Sturmian bounds for H₆⁵⁺ as a piece of the face-centred cubic lattice

Nuclei 1–6, each of charge 1, are fixed at (0,2,0), (1,0,1), (1,1,0), (1,3,0), (2,2,0) and (3,2,1), in units of 3/√2. An electron in ℝ³, at distances r₁, …, r₆ from them, has H = −½Δ − 1/r₁ − … − 1/r₆ in atomic units. We enclose its ground energy E.

Bounds are rounded outwards (lower ones down, upper ones up), and the ratios Mv/v up for E's lower bound and down for its upper one. Gaps and percentages of −E come from the printed bounds.

The point group Cs makes the sites within {1,4}, {2,6} and {3,5} equivalent. The table gives the distances Rᵢⱼ, the potential of the other charges Zⱼ, and ⟨H⟩ (rounded up) in each nucleus's own 1s orbital. Distances, overlaps and matrices are shown rounded, but used unrounded.
site | to 1 | to 2 | to 3 | to 4 | to 5 | to 6 | Σ Zⱼ/Rᵢⱼ | 1s energy
1 | 0 | 5.20 | 3 | 3 | 4.24 | 6.71 | 1.24 | −1.73
2 | 5.20 | 0 | 3 | 6.71 | 5.20 | 6 | 1.03 | −1.53
3 | 3 | 3 | 0 | 4.24 | 3 | 5.20 | 1.43 | −1.91
Site 3 gives E ≤ −1.91, and merging all 6 units of charge gives E ≥ −18.

In the inner product of −½Δ + k²/2, k/rᵢ = Σₙ Pᵢₙ/n, where Pᵢₙ projects on the n² Sturmians of shell n about site i (hydrogen orbitals, all with exponent k). So H ≥ −k²/2 exactly when K = Σ ZᵢPᵢₙ/n is at most k (Birman–Schwinger). Past shell N, replacing 1/n by 1/(N+1) raises K and gives a lower bound on E, while replacing it by 0 gives an upper bound. As Σₙ Pᵢₙ = 1, either leaves a finite matrix.

For N = 1, K ≤ 3 + ½Σ ZᵢPᵢ₁, and that sum's nonzero eigenvalues are those of Mᵢⱼ = S(Rᵢⱼ)Zⱼ, with the overlap S(R) = (1+kR)e^(−kR). For a positive v, the top one lies between the least and greatest (Mv)ᵢ/vᵢ (Collatz–Wielandt). At k = 3.55, S(3) = 0.00028 and the rest are under 0.0005. With v = 1 the greatest ratio is 1.001. So K ≤ 3 + 1.001/2 ≤ 3.55, and E ≥ −6.30125.
For the upper bound, K ≥ Σ ZᵢPᵢ₁. At k = 1.25, S(3) = 0.112, S(4.24) = 0.031, S(5.20) = 0.011, S(6) = 0.0047 and S(6.71) = 0.0021. Here are M, with its columns summed over equivalent sites, and a v:
M | 1,4 | 2,6 | 3,5 | v | Mv/v
1 | 1.112 | 0.013 | 0.143 | 1 | 1.254
2 | 0.013 | 1.005 | 0.123 | 0 | –
3 | 0.143 | 0.123 | 1.112 | 1 | 1.254
So K reaches 1.254 ≥ 1.25, and E ≤ −0.78125.

More shells, with k tuned, give these bounds in interval arithmetic. Only functions invariant under Cs are needed, as the ground state is positive.
N | functions | tail 6/(N+1) | lower | upper | gap/(−E) | time
1 | 3 | 3 | −6.13 | −0.81 | 260% | 30 ms
2 | 15 | 2 | −3.57 | −1.09 | 121% | 20 ms
3 | 42 | 3/2 | −2.61 | −1.43 | 58% | 30 ms
4 | 90 | 6/5 | −2.25 | −1.70 | 27% | 30 ms
6 | 273 | 6/7 | −2.10 | −1.97 | 6.4% | 0.1 s
8 | 612 | 2/3 | −2.067 | −2.029 | 1.9% | 0.8 s
12 | 1950 | 6/13 | −2.057 | −2.046 | 0.54% | 13 s
From N = 8 to 12 the gap falls like N^−3.1. The upper bound passes site 3's −1.91 by N = 6. An uncertified Ritz calculation in 294 Gaussians gives −2.053.

A cut only misprices the weight beyond it. Here, uncertified, are the N = 12 trial state's weights ⟨Pᵢₙ⟩ in percent, the Gaussians' ⟨1/rᵢ⟩ = −∂E/∂Zᵢ, and the same derivative of the N = 2 lower bound.
site | n=1 | 2 | 3 | 4 | 5 | 6 | 7 | n>7 | ⟨1/rᵢ⟩ | at N=2
1 | 5.6 | 10.4 | 20.4 | 27.8 | 20.2 | 7.2 | 3.0 | 5.4 | 0.376 | 1.19
2 | 0.5 | 1.9 | 7.7 | 19.1 | 26.1 | 20.6 | 11.5 | 12.6 | 0.248 | 0.964
3 | 25.2 | 22.7 | 20.7 | 17.7 | 8.8 | 1.8 | 0.9 | 2.2 | 0.619 | 1.36
So ⟨−½Δ⟩ ≈ −2.053 + 2×0.376 + 2×0.248 + 2×0.619 ≈ 0.43. Cutting only some sites from 8 shells to 2 drops the lower bound from −2.067 to −2.521 for {2,6} (22% of −E), −2.414 for {1,4} (17%) and −2.265 for {3,5} (9.7%).

Taking one nucleus away, with the others fixed, releases its repulsion less the rise in E:
removed | N | new E | repulsion lost | net energy released
1 | 8 | [−1.763, −1.729] | [1.243, 1.244] | [0.915, 0.961]
2 | 10 | [−1.833, −1.819] | [1.033, 1.034] | [0.795, 0.821]
3 | 8 | [−1.680, −1.638] | [1.428, 1.429] | [1.009, 1.063]
Losing nucleus 3 provably releases most among these.